Weighted cluster bounds for the Hubbard model on a two-dimensional net with triangles and three sites per cell at n = 3/2

Spin-½ electrons move on an infinite two-dimensional lattice with sites A, B and C in each cell. Each cell's bonds, with the far end's cell offset in brackets, are of four types:
  α: A–C, C–B(1,1)
  β: B–C, C–A(0,1)
  γ: A–A(0,1), B–B(1,1)
  δ: B–A(0,1)
Coordination numbers are 5 for A and B, and 4 for C.

  H = −Σ_bonds t T_ij + Σ_sites U d_i,

with T_ij = Σ_σ (c†_iσ c_jσ + h.c.), n_i = n_i↑ + n_i↓ and d_i = n_i↑ n_i↓. Here t = 1 and U = 10. There are n = 3/2 electrons per site, or 9/2 per cell, and e is the ground-state energy per site. How well do clusters of 2 to 7 sites, and stars, bound e from below?

Bounds are rounded outwards (lower ones down, upper ones up), and levels are rounded down unless marked “about”. Unless stated otherwise, gaps and percentages come from the printed numbers.

Single bonds. Sharing each site's terms equally among its bonds writes H − μ Σ n_i, with μ = 12, as a sum of two-site operators h.
  α, 2 per cell (1 = A, 2 = C): h = −T_12 + 2 d_1 + 2.5 d_2 − 2.4 n_1 − 3 n_2. With N = 0 to 4 electrons the lowest levels are 0, −2.7 − 0.1√109 ≥ −3.7441, −6.5789, −5.85 − 0.05√401 ≥ −6.8513 and −6.3.
  β, 2 per cell (1 = B, 2 = C): the same h as α.
  γ, 2 per cell (1 = A, 2 = A): h = −T_12 + 2(d_1 + d_2) − 2.4(n_1 + n_2). The levels are 0, −3.4, −3.8 − √5 ≥ −6.0361, −6.2 and −5.6.
  δ, 1 per cell (1 = B, 2 = A): the same h as γ.
A cell has ⟨Σ n_i⟩ = 4.5, so e ≥ [2 × (−6.8513) + 2 × (−6.8513) + 2 × (−6.2) − 6.2 + 12 × 4.5]/3 ≥ 2.6649.

Stars. Give each site its own terms, with μ = 10.2, and half of each of its bonds. Its neighbours then enter through a single orbital 2, with hopping ½√(Σt²).
  A and B: Σt² = 5 × 1², so h = −√1.25 T_12 + 10 d_1 − 10.2 n_1, with lowest levels 0, −5.1 − 0.1√2726 ≥ −10.3212, −11.9855, −10.3 − 0.3√14 ≥ −11.4225 and −10.4 for N = 0 to 4.
  C: Σt² = 4 × 1², so h = −T_12 + 10 d_1 − 10.2 n_1, with lowest levels 0, −5.1 − 0.1√2701 ≥ −10.2972, −11.7991, −10.3 − 0.1√101 ≥ −11.3050 and −10.4 for N = 0 to 4.
So e ≥ [2 × (−11.9855) − 11.7991 + 10.2 × 4.5]/3 ≥ 3.3766.

Upper bounds come from trial states. Uncorrelated sites, filled at random so as to minimize just the on-site terms, have energy 5. A Hartree–Fock state (local spins up to 0.27, a net spin of 0.25 per site) gives e ≤ 4.1109. Separate strips holding 6/7 of the bonds, in matrix-product states of bond dimension 50, give e ≤ 4.1759. A gap is the distance from a lower bound to 4.1109, relative to the energy 5 − 4.1109 = 0.8891 gained over the uncorrelated sites.

Anderson's clusters. Averaging a ground state over the lattice's symmetries keeps its energy and gives equivalent terms equal means. The equivalent sites are A ~ B. So if a cluster operator h has the same total coefficient, for each type of term, as one cell of H − μ Σ n_i, then 3e − 4.5μ = ⟨h⟩, which is at least the lowest level λ of h over all sectors of particle number and Sᶻ. Each bound has its own best μ, and a cluster's means refer to a mixture of the lowest states of h with the right density. Several clusters (I, II, …) may share h, and then their λ add. In equal sharing, each of them counts once for every symmetric copy that it has per cell. The table gives the lower bound on e when each total is shared equally, and when the shares are optimized. Sites are named by position, so B10 is site B of cell (1,0).
row | sites | shape | bonds | largest sector | equal weights | optimized | gap | seconds
(a) | A00 C00 A01; B00 C00 A01 | triangle; triangle | 1α 1β 1γ; 2β 1δ | 9 | 3.6259 | 3.6981 | 46% | 0.1
(b) | A00 B00 C00 A01 | two triangles | 1α 2β 1γ 1δ | 36 | 3.5466 | 3.7985 | 35% | <0.1
(c) | A00 B00 C00 A01 B11 | three triangles | 2α 2β 2γ 1δ | 100 | 3.8486 | 3.8531 | 29% | <0.1
(d) | B00 C00 A01 B01 C01 A02 | three triangles | 1α 4β 1γ 2δ | 400 | 3.3799 | 3.8536 | 29% | 0.6
(e) | A00 B00 C00 A01 C01 A02 | three triangles | 2α 3β 2γ 1δ | 400 | 3.7566 | 3.8744 | 27% | 0.4
(f) | A00 B00 C00 A01 B11 C11 A12 | four triangles | 2α 4β 2γ 2δ | 1225 | 3.7378 | 3.8692 | 27% | 2
(g) | A00 B00 C00 A01 C01 A02 B11 | four triangles | 3α 3β 3γ 1δ | 1225 | 3.8022 | 3.8916 | 25% | 2
With equal weights (b), (d), (e), (f) and (g) each lose to some smaller cluster. Optimized, (c) with 5 sites beats every equal-weight row.

Number the sites as listed, from 1. Row (a) has bonds α 12, β 23, γ 13 in I and β 12 23, δ 13 in II. Its optimized weights, at μ = 11.74, round to
  h on I = −2 T_12 − 1.66 T_23 − 2 T_13 + 3.51 d_1 + 6.42 d_3 + 6.41 d_2 − 5.91 n_1 − 8.08 n_3 − 8.08 n_2.
  h on II = −0.34(T_12 + T_23)/2 − T_13 + 10.07(d_1 + d_3)/2 + 3.59 d_2 − 9.49(n_1 + n_3)/2 − 3.66 n_2.
With 0, 1, 2, … electrons the lowest levels are about 0.00, −11.24, −21.04, −25.53, −27.798, −27.805, −27.800 on I; 0.00, −5.77, −10.30, −13.86, −13.940, −13.930, −12.64 on II. The proved minima give e ≥ [−27.8046 − 13.9403 + 11.74 × 4.5]/3 ≥ 3.6950. A separate certificate, not shown, has less rounded coefficients, and its own minima over all particle numbers give 3.6981.

Row (c) has bonds α 13 35, β 23 34, γ 14 25, δ 24. Its optimized weights, at μ = 11.44, round to
  h = −2(T_13 + T_35)/2 − 2(T_23 + T_34)/2 − 2(T_14 + T_25)/2 − T_24 + 6.67(d_1 + d_5)/2 + 13.33(d_2 + d_4)/2 + 10 d_3 − 8.15(n_1 + n_5)/2 − 14.73(n_2 + n_4)/2 − 11.44 n_3.
The levels are about 0.00, −12.34, −21.75, −28.07, −32.90, −36.97, −38.96, −39.920, −39.921, −39.55, −38.64. The proved minimum gives e ≥ [−39.9208 + 11.44 × 4.5]/3 ≥ 3.8530. A separate certificate with less rounded coefficients gives 3.8531.

Row (e) has bonds α 13 45, β 23 34 56, γ 14 46, δ 24. Its optimized weights, at μ = 11.29, round to
  h = −0.75 T_13 − 1.25 T_45 − 0.34 T_23 − 1.02 T_34 − 0.64 T_56 − 1.02 T_14 − 0.98 T_46 − T_24 + 3.02 d_1 + 4.31 d_2 + 12.05 d_4 + 0.62 d_6 + 4.47 d_3 + 5.53 d_5 − 3.57 n_1 − 4.52 n_2 − 13.38 n_4 − 1.11 n_6 − 5.11 n_3 − 6.18 n_5.
The levels are about 0.00, −14.02, −21.58, −27.17, −31.50, −35.29, −37.46, −38.57, −39.162, −39.182, −39.143, −38.90, −37.74. The proved minimum gives e ≥ [−39.1822 + 11.29 × 4.5]/3 ≥ 3.8742. A separate certificate with less rounded coefficients gives 3.8744.

Row (g) has bonds α 13 37 45, β 23 34 56, γ 14 27 46, δ 24. In its certificate, at μ = 11.39, h is the sum over rows of the coefficient times the average of the operators.
operators | equal share | mean at equal shares (uncertified) | optimized coefficient, rounded
T_ij on α bonds, total −2:
  T_13 | 1/3 | 0.67 | −0.57
  T_37 | 1/3 | 0.67 | −0.32
  T_45 | 1/3 | 0.46 | −1.11
T_ij on β bonds, total −2:
  T_23 | 1/3 | 0.14 | −0.58
  T_34 | 1/3 | 0.14 | −0.86
  T_56 | 1/3 | 0.33 | −0.56
T_ij on γ bonds, total −2:
  T_14 | 1/3 | 0.66 | −0.79
  T_27 | 1/3 | 0.66 | −0.35
  T_46 | 1/3 | 0.55 | −0.86
d_i on A and B, total 20:
  d_1 | 1/5 | 0.55 | 2.46
  d_2 | 1/5 | 0.41 | 4.71
  d_4 | 1/5 | 0.35 | 10.93
  d_6 | 1/5 | 0.59 | 1.18
  d_7 | 1/5 | 0.53 | 0.72
d_i on C, total 10:
  d_3 | 1/2 | 0.45 | 3.32
  d_5 | 1/2 | 0.67 | 6.68
n_i on A and B, total −22.78:
  n_1 | 1/5 | 1.55 | −2.9
  n_2 | 1/5 | 1.39 | −5.21
  n_4 | 1/5 | 1.30 | −12.09
  n_6 | 1/5 | 1.59 | −1.56
  n_7 | 1/5 | 1.53 | −1.02
n_i on C, total −11.39:
  n_3 | 1/2 | 1.45 | −4.13
  n_5 | 1/2 | 1.67 | −7.26
The terms that leave no choice add −T_24.
The levels are about 0.00, −12.71, −20.65, −26.47, −30.71, −33.86, −36.03, −37.55, −38.48, −39.22, −39.580, −39.581, −39.557, −39.33, −38.34. The proved minimum gives e ≥ [−39.5806 + 11.39 × 4.5]/3 ≥ 3.8914. A separate certificate with less rounded coefficients gives 3.8916. Equal weights let ⟨n_6⟩ exceed ⟨n_4⟩ by 0.29, and the optimum brings both to about 1.47.

Reweighting (g) gains 0.0894, or 29% of its gap at equal weights. By the unrounded bounds of separate runs, reweighting only n_i gives 36% of that gain, only d_i gives 32% and only T_ij gives 13%. Reweighting all but n_i gives 58%, all but d_i gives 65% and all but T_ij gives 58%.

The gap 0.2193 of (g) splits among the terms of H by the difference of their uncertified means:
term | coefficient per site | mean in the bound | in the best trial state | part of the gap
T_ij on α bonds | −2/3 | 0.6306 | 0.4382 | 0.128
T_ij on β bonds | −2/3 | 0.1729 | 0.3886 | −0.144
T_ij on γ bonds | −2/3 | 0.5787 | 0.3928 | 0.124
T_ij on δ bonds | −1/3 | 0.7741 | 0.2284 | 0.182
d_i on A and B | 20/3 | 0.4828 | 0.5165 | 0.225
d_i on C | 10/3 | 0.5558 | 0.4670 | −0.296

Result: 3.8916 ≤ e ≤ 4.1109, a gap of 25%. The lower bound comes from the separate certificate for row (g).